Lower bounds from smaller clusters, for charges (+2, +2, −1, −2) of masses (5, 2, 1, 1) in a plane

Four point charges move in a continuous plane, with H = Σ pᵢ²/2mᵢ + Σᵢ<ⱼ qᵢqⱼ/rᵢⱼ and ħ = 1. Particles 1 to 4 have charges +2, +2, −1, −2 and masses 5, 2, 1, 1. E is the bottom of the spectrum, at zero total momentum. Labels such as 13 name groups of particles. Bound E by splitting H.

Bounds are rounded outwards (lower ones down, upper ones up). Gaps, and percentages of them, come from the printed numbers.

If H is split into pieces, E is at least the sum of their ground energies. An attraction −g/r with kinetic energy νk²/2, where the momentum k is conjugate to the separation, has the ground energy −2g²/ν. An isolated pair has ν = 1/mᵢ + 1/mⱼ:
attracting pairs | g | ν | energy alone
13 | 2 | 1.2 | −20/3
14 | 4 | 1.2 | −80/3
23 | 2 | 1.5 | −16/3
24 | 4 | 1.5 | −64/3

Drop the repulsions (12, 34) and divide each particle's kinetic energy equally among its attractions. Rounded down, the pairs get ν₁₃ = ν₁₄ = 0.6; ν₂₃ = ν₂₄ = 0.75, so E ≥ −2[4/0.6 + 16/0.6 + 4/0.75 + 16/0.75] = −120.00. Better, particle 1 gives all to 14; 2 gives all to 24; 3 gives 0.5 to 13 and 0.5 to 23; 4 gives 0.65 to 14 and 0.35 to 24. Then ν₁₃ = ν₂₃ = 0.5; ν₁₄ = ν₂₄ = 0.85, and E ≥ −2[2 × 4/0.5 + 2 × 16/0.85] ≥ −107.30.

At zero total momentum p₁ can be eliminated, and any combination Σcₙpₙ with cⱼ − cᵢ = 1 (and c₁ = 0) is conjugate to the separation of i and j. A semidefinite program picks
k₁₃ = 0.207p₂ + p₃ + 0.11p₄, ν₁₃ = 0.735
k₁₄ = 0.446p₂ + 0.242p₃ + p₄, ν₁₄ = 0.99
k₂₃ = −0.308p₂ + 0.692p₃ − 0.081p₄, ν₂₃ = 0.786
k₂₄ = −0.588p₂ − 0.161p₃ + 0.412p₄, ν₂₄ = 1.147
To three decimals, Σνk² is 0.7p₂² + 1.199p₃² + 1.199p₄² + 0.4p₂·p₃ + 0.4p₂·p₄ + 0.401p₃·p₄, and twice the kinetic energy is 0.7p₂² + 1.2p₃² + 1.2p₄² + 0.4p₂·p₃ + 0.4p₂·p₄ + 0.4p₃·p₄. Unrounded, the latter minus the former is positive semidefinite. So E ≥ −2[4/0.735 + 16/0.99 + 4/0.786 + 16/1.147] ≥ −81.29.

A triple can also keep part of a repulsion. Each takes a positive part of the kinetic form, which fixes its three ν (rounded here, with their shares of the isolated values; the rest of each is spent in triples that lack that pair). Its energy is at least inf (hφ)/φ for its Hamiltonian h and any φ > 0 (Barta). Here log φ is a polynomial of 255 terms in compactified distances, and Bernstein expansions verify the infimum. With optimized shares:
134: potential −1.38/r₁₃ − 0.84/r₁₄ + 1.28/r₃₄, with ν₁₃ = 0.5636 (47%), ν₁₄ = 0.2323 (19%), ν₃₄ = 0.2562 (13%). Its pair 13 alone would have −6.758, and the triple is above −6.865.
234: potential −1.18/r₂₃ − 0.52/r₂₄ + 0.72/r₃₄, with ν₂₃ = 0.6456 (43%), ν₂₄ = 0.2208 (15%), ν₃₄ = 0.1749 (8.7%). Its pair 23 alone would have −4.314, and the triple is above −4.410.
123: potential −0.62/r₁₃ − 0.82/r₂₃ + 0.4/r₁₂, with ν₁₃ = 0.4493 (37%), ν₂₃ = 0.5768 (38%), ν₁₂ = 0.0299 (4.3%). Its pair 23 alone would have −2.331, and the triple is above −3.767, by a smaller φ of 71 terms.
124: potential −3.16/r₁₄ − 3.48/r₂₄ + 3.6/r₁₂, with ν₁₄ = 0.9605 (80%), ν₂₄ = 1.2446 (83%), ν₁₂ = 0.2809 (40%). Its pair 14 alone would have −20.79, and the triple is above −23.744, by a smaller φ of 107 terms.
So E ≥ −6.865 − 4.410 − 3.767 − 23.744 ≥ −38.79.

From above, 200 correlated Gaussians give E ≤ −34.36, in ball arithmetic. Relative to that energy:
pieces | E ≥ | gap | seconds
pairs, equal shares | −120.00 | 249% | –
pairs, tuned shares | −107.30 | 212% | –
pairs, mixed momenta | −81.29 | 137% | 0.03
triples | −38.79 | 13% | 330
Thus −38.79 ≤ E ≤ −34.36, from the row for triples. Triples close 91% of the gap that pairs leave.

The rest is uncertified. The triples' own trial energies add up to −37.66, so up to about 26% of their gap comes from bounding them, and the rest from the splitting. With the repulsions dropped, the best triples would give about −77.3. In the Gaussian state the repulsion is 15.9 (12) and 7.62 (34), or 50% of the pairs' gap of 46.93. Each triple's mean in that state exceeds its bound. The last column is the loss, relative to |E|, of the best splitting without that triple and its copies.
triple | mean | excess, over all copies | loss without it
134 | −5.527 | 1.338 | 5.8%
234 | −3.327 | 1.083 | 2.4%
123 | −3.046 | 0.721 | 1.3%
124 | −22.462 | 1.282 | 65%

The relaxations' optimal ⟨1/r⟩, beside the Gaussian state's:
pairs | coupling | pairs' optimum | triples' optimum | Gaussians
12 | +4 | dropped | 3.8 | 3.98
13 | −2 | 10.9 | 6.0 | 4.86
14 | −4 | 16.2 | 11 | 11.3
23 | −2 | 10.2 | 5.9 | 5.01
24 | −4 | 13.9 | 7.4 | 6.86
34 | +2 | dropped | 3.0 | 3.81